A particle in a polyiamond of 44 triangles

·· ·· ·· ▲A ▼B ▲C ·· ·· ·· ··
·· ·· ▲D ▼E ▲F ▼G ▲H ▼I ▲J ··
·· ▲K ▼L ▲M ▼N ▲O ▼P ▲Q ▼R ▲S
▲T ▼U ▲V ▼W ▲X ▼Y ▲Z ▼a ▲b ▼c
▼d ▲e ▼f ▲g ▼h ▲i ▼j ▲k ▼l ▲m
·· ▼n ▲o ▼p ▲q ▼r ·· ·· ·· ··

These equilateral triangles of side 1 are joined along their common edges. Bound the lowest eigenvalue λ₁ of the continuum −∇² with hard walls. Then enclose the next levels.

Bounds are rounded outwards (lower ones down, upper ones up), and the tabulated levels μ are rounded down. Gaps and ratios come from the printed bounds.

The area is 11√3, so Faber–Krahn gives λ₁ ≥ 0.9535. Along the three lattice directions, chord lengths ℓ are at most (5, 5, 5) in N, O, P, Q, Y, Z, a and j; (5, 5, 4) in E, F, G, H, K, L, M, U, V, W, X, f, g, h and i; (5, 4, 4) in D. Each chord costs at least π²/ℓ², |∇ψ|² is 2/3 of the three squared derivatives' sum, and no triangle, listed or not, has a smaller Σ1/ℓ² than the first, so λ₁ ≥ (2π²/3)(1/25 + 1/25 + 1/25) ≥ 0.7895.

Crouzeix–Raviart functions are linear on each triangle and match only at edge midpoints. Their lowest level μ obeys μu = 16u − 4s, where s sums u over the other edges of an edge's two triangles. By Collatz–Wielandt, the largest s/u for any positive u on the 57 inner edges bounds μ from below:

edge | u | s | s/u ≤
AB | 10 | 23 + 11 = 34 | 3.400
AE | 23 | 10 + 28 + 48 = 86 | 3.740
BC | 11 | 10 + 31 = 41 | 3.728
CG | 31 | 11 + 54 + 50 = 115 | 3.710
DE | 28 | 23 + 34 + 48 = 105 | 3.750
DL | 34 | 28 + 34 + 63 = 125 | 3.677
EF | 48 | 23 + 28 + 54 + 74 = 179 | 3.730
FG | 54 | 31 + 48 + 74 + 50 = 203 | 3.760
FN | 74 | 48 + 54 + 84 + 92 = 278 | 3.757
GH | 50 | 31 + 54 + 36 + 66 = 187 | 3.740
HI | 36 | 50 + 66 + 17 = 133 | 3.695
HP | 66 | 50 + 36 + 88 + 73 = 247 | 3.743
IJ | 17 | 36 + 25 = 61 | 3.589
JR | 25 | 17 + 51 + 24 = 92 | 3.680
KL | 34 | 34 + 30 + 63 = 127 | 3.736
KU | 30 | 34 + 25 + 52 = 111 | 3.700
LM | 63 | 34 + 34 + 84 + 85 = 237 | 3.762
MN | 84 | 74 + 63 + 85 + 92 = 314 | 3.739
MW | 85 | 63 + 84 + 78 + 93 = 318 | 3.742
NO | 92 | 74 + 84 + 88 + 99 = 345 | 3.750
OP | 88 | 66 + 92 + 99 + 73 = 330 | 3.750
OY | 99 | 92 + 88 + 99 + 92 = 371 | 3.748
PQ | 73 | 66 + 88 + 51 + 68 = 273 | 3.740
QR | 51 | 25 + 73 + 68 + 24 = 190 | 3.726
Qa | 68 | 73 + 51 + 76 + 54 = 254 | 3.736
RS | 24 | 25 + 51 + 14 = 90 | 3.750
Sc | 14 | 24 + 27 = 51 | 3.643
TU | 25 | 30 + 12 + 52 = 94 | 3.760
Td | 12 | 25 + 20 = 45 | 3.750
UV | 52 | 30 + 25 + 78 + 62 = 195 | 3.750
VW | 78 | 85 + 52 + 62 + 93 = 292 | 3.744
Vf | 62 | 52 + 78 + 43 + 59 = 232 | 3.742
WX | 93 | 85 + 78 + 99 + 88 = 350 | 3.764
XY | 99 | 99 + 93 + 88 + 92 = 372 | 3.758
Xh | 88 | 93 + 99 + 70 + 68 = 330 | 3.750
YZ | 92 | 99 + 99 + 76 + 71 = 345 | 3.750
Za | 76 | 68 + 92 + 71 + 54 = 285 | 3.750
Zj | 71 | 92 + 76 + 58 + 41 = 267 | 3.761
ab | 54 | 68 + 76 + 27 + 32 = 203 | 3.760
bc | 27 | 14 + 54 + 32 = 100 | 3.704
bl | 32 | 54 + 27 + 24 + 15 = 120 | 3.750
de | 20 | 12 + 43 + 20 = 75 | 3.750
ef | 43 | 62 + 20 + 20 + 59 = 161 | 3.745
en | 20 | 20 + 43 + 12 = 75 | 3.750
fg | 59 | 62 + 43 + 70 + 47 = 222 | 3.763
gh | 70 | 88 + 59 + 47 + 68 = 262 | 3.743
gp | 47 | 59 + 70 + 22 + 23 = 174 | 3.703
hi | 68 | 88 + 70 + 58 + 38 = 254 | 3.736
ij | 58 | 71 + 68 + 38 + 41 = 218 | 3.759
ir | 38 | 68 + 58 + 17 = 143 | 3.764
jk | 41 | 71 + 58 + 24 = 153 | 3.732
kl | 24 | 32 + 41 + 15 = 88 | 3.667
lm | 15 | 32 + 24 = 56 | 3.734
no | 12 | 20 + 22 = 42 | 3.500
op | 22 | 47 + 12 + 23 = 82 | 3.728
pq | 23 | 47 + 22 + 17 = 86 | 3.740
qr | 17 | 38 + 23 = 61 | 3.589

So μ ≥ 16 − 4×350/93 = 88/93, from WX. Liu's bound 1/λ₁ ≤ 1/μ + (0.1893h)² allows for what such functions miss on triangles of side h. With h = 1 it gives λ₁ ≥ 0.9152. From above, take a continuous piecewise linear ψ with these values on the lattice with h = 1/2, where dots lie on the wall:

                 ·   ·   ·
               ·   2   2   ·
             ·   4   6   5   ·   ·   ·
           ·   6   9  10   9   6   4   ·
         ·   7  12  15  15  12   9   5   ·
       ·   7  13  17  18  17  14  10   5   ·
     ·   6  13  17  20  20  17  13   8   3   ·
   ·   5  11  16  19  20  18  15  10   5   ·
 ·   3   8  13  16  18  17  14  10   5   ·
   ·   4   9  12  14  13  10   7   4   2   ·
     ·   4   7   9   9   6   ·   ·   ·   ·   ·
       ·   3   4   5   4   ·
         ·   ·   ·   ·   ·

With Σψ² = 8967 and Σψψ′ = 25088 over neighbouring pairs, λ₁ ≤ 32(26901 − 25088)/(26901 + 25088) ≤ 1.116. On finer meshes, the same two methods give:

h | edges | μ | lower | upper | gap/upper | time
1/2 | 246 | 1.055 | 1.045 | 1.106 | 5.5% | 10 ms
1/4 | 1020 | 1.068 | 1.065 | 1.084 | 1.8% | 20 ms
1/8 | 4152 | 1.0724 | 1.0717 | 1.0774 | 0.53% | 70 ms
1/16 | 16752 | 1.0738 | 1.0736 | 1.0755 | 0.18% | 1.7 s (also bounding λ₂ to λ₉)

The finest mesh also proves λ₂ ≥ ρ = 2.34. For a normalized trial state u of energy Λ < ρ and a field σ with div σ = −Λu, let η² = ∫|σ − ∇u|². Lehmann–Goerisch gives 1/λ₁ ≤ 1/Λ + ρη²/(Λ²(ρ − Λ)).

degree | triangles | η² | lower | upper Λ | gap/upper | time
2 | 176 | 0.0026 | 1.0716 | 1.07648 | 0.45% | 10 ms
4 | 176 | 0.00045 | 1.07397 | 1.074811 | 0.078% | 30 ms
2 | 252, graded | 0.00045 | 1.07410 | 1.07494 | 0.078% | 20 ms
4 | 328, graded | 2.45×10⁻⁶ | 1.0745141 | 1.0745187 | 0.00043% | 40 ms

With λ₆ ≥ 5.47 and five trial states of degree 4, the matrix form of the same bound gives:

level | Liu, h = 1/16 | lower | upper | upper over λ₁'s
2 | 2.348 | 2.35016 | 2.35018 | 2.19
3 | 2.905 | 2.90875 | 2.90878 | 2.71
4 | 4.367 | 4.37334 | 4.37338 | 4.07
5 | 4.659 | 4.66615 | 4.66623 | 4.34